Zero-point isotope shift between ²⁴Mg⁷⁵As and ²⁶Mg⁷⁵As

The ⁴Σ⁻ state of ²⁴Mg⁷⁵As, not rotating and with electron spin ignored, is modelled in cm⁻¹ on the whole line by

H = −3.00622 d²/dx² + V, V = 4899y² + 610y³ − 670y⁴ − 700y⁵, y = 1 − e⁻ˣ < 1.

Here x = 1.8(r − 2.652) for a bond length r in Å, and the reduced mass 18.1686 u gives the kinetic coefficient K = 3.00622. V was fitted to CCSD(T)/def2-TZVPP energies from 2.37 to 3.22 Å (rms error 1 cm⁻¹ about its unrounded minimum) and made to keep a single well outside that range; the rounded numbers define H.

For ²⁶Mg⁷⁵As (reduced mass 19.2921 u) V is the same and K = 2.83114. With E(K) the lowest eigenvalue, bound Δ = E(3.00622) − E(2.83114), and the rms spread of r in ²⁴Mg⁷⁵As. All claims are about this model, not about experiment.

Bounds, including derived ones and any figure marked "at least", are rounded outwards (lower ones down, upper ones up). Percentages of Δ come from the printed bounds, and ⟨V⟩ is the printed upper bound less the kinetic energy.

Sturm's theorem gives V ≥ 4139y², a Morse curve, so at each K used below

E(K) ≥ √(4139K) − K/4.

This is 110.79 for ²⁴Mg⁷⁵As and 107.54 for ²⁶Mg⁷⁵As. The state exp(−px − be⁻ˣ) has kinetic energy Kp/2. For ²⁴Mg⁷⁵As, p = 39.69 and b = 40.1 give 59.6584 and ⟨V⟩ ≈ 60.7160, so E ≤ 120.3744, with energy variance 4.255. For ²⁶Mg⁷⁵As, p = 40.99 and b = 41.4 give 58.0242 and ⟨V⟩ ≈ 58.8203, so E ≤ 116.8445, with energy variance 4.022. From V ≥ 4130y², the next levels are at least 327.5 and 318. Temple's inequality subtracts 4.255/207.13 and 4.022/201.16, leaving the lower bounds 120.3538 and 116.8244.

Subtracting gives −7 ≤ Δ ≤ 13 with the Morse bound, which does not even fix the sign. But H is linear in K, so E(K) is concave, and the slope Δ/0.17508 lies between those of chords reaching a distance h further out on either side, to fictitious masses. Errors in E are then multiplied by 0.17508/h, while curvature costs more as h grows. With h = 1, the Morse formula gives E(4.00622) ≥ 127.76 and E(1.83114) ≥ 86.6, so

(127.76 − 120.3744)/1 ≤ Δ/0.17508 ≤ (116.8445 − 86.6)/1, or 1.2 ≤ Δ ≤ 5.3.

The table repeats this with three grades of bound on E, each also calculated at the fictitious masses. The last multiplies the trial state by a sextic in y (5 ms per mass), which gives [120.3689481, 120.3689489] and [116.8393084, 116.8393091] for the two real ones.

Δ from | Morse | Temple | Temple, 7 functions
subtraction | [−7, 13] | [3.509, 3.550] | [3.5296390, 3.5296405]
h = 1 | [1.2, 5.3] | [3.21, 3.99] | [3.22, 3.98]
h = 0.4 | [−1.1, 7.6] | [3.35, 3.74] | [3.36, 3.73]
h = 0.1 | [−14, 20] | [3.40, 3.66] | [3.44, 3.62]
h = 0.03 | [−53, 58] | [3.34, 3.71] | [3.46, 3.60]
h = 0.006 | [−277, 276] | [2.8, 4.2] | [3.47, 3.59]

With the Morse bound, chords at h = 1 narrow the width from 567% of Δ to 116%. With Temple's, subtraction (1.2% of Δ) beats the best chords (7.4%, at h = 0.1). With 7 functions, subtraction (4.2×10⁻⁵% of Δ) beats the best chords (3.4%, at h = 0.006). The table's best ends give 3.5296390 ≤ Δ ≤ 3.5296405 cm⁻¹. The harmonic rule √4899·(√3.00622 − √2.83114) = 3.5869 is too high by at least 0.057; less the Morse term 0.17508/4 it is 3.5431, too high by at least 0.013.

The slope dE/dK is ⟨−d²/dx²⟩. Chords to K = 3.00622 ± 0.003, with 11 functions, put it between 19.8524 and 19.8626, so Heisenberg's inequality gives Var x ≥ 1/(4·19.8626). In the other direction, the sum rule Σₙ(Eₙ − E₀)|x₀ₙ|² = 3.00622 gives Var x ≤ 3.00622/(E₁ − E₀). From V ≥ 4130y², E₂ ≥ 538, and Lehmann's method with 10 functions proves E₁ − E₀ ≥ 236.397. Dividing by the scale 1.8 Å⁻¹, the rms spread of r in ²⁴Mg⁷⁵As lies in [6.232, 6.265] pm. A grid solution has 6.249 pm, with 1.0% of the sum rule beyond n = 1 (both uncertified). The harmonic value 6.1829 pm is too low by at least 0.049 pm.

Gaps and ratios use the printed bounds unless stated. Intermediate decimals and uncertified values are each rounded from full precision.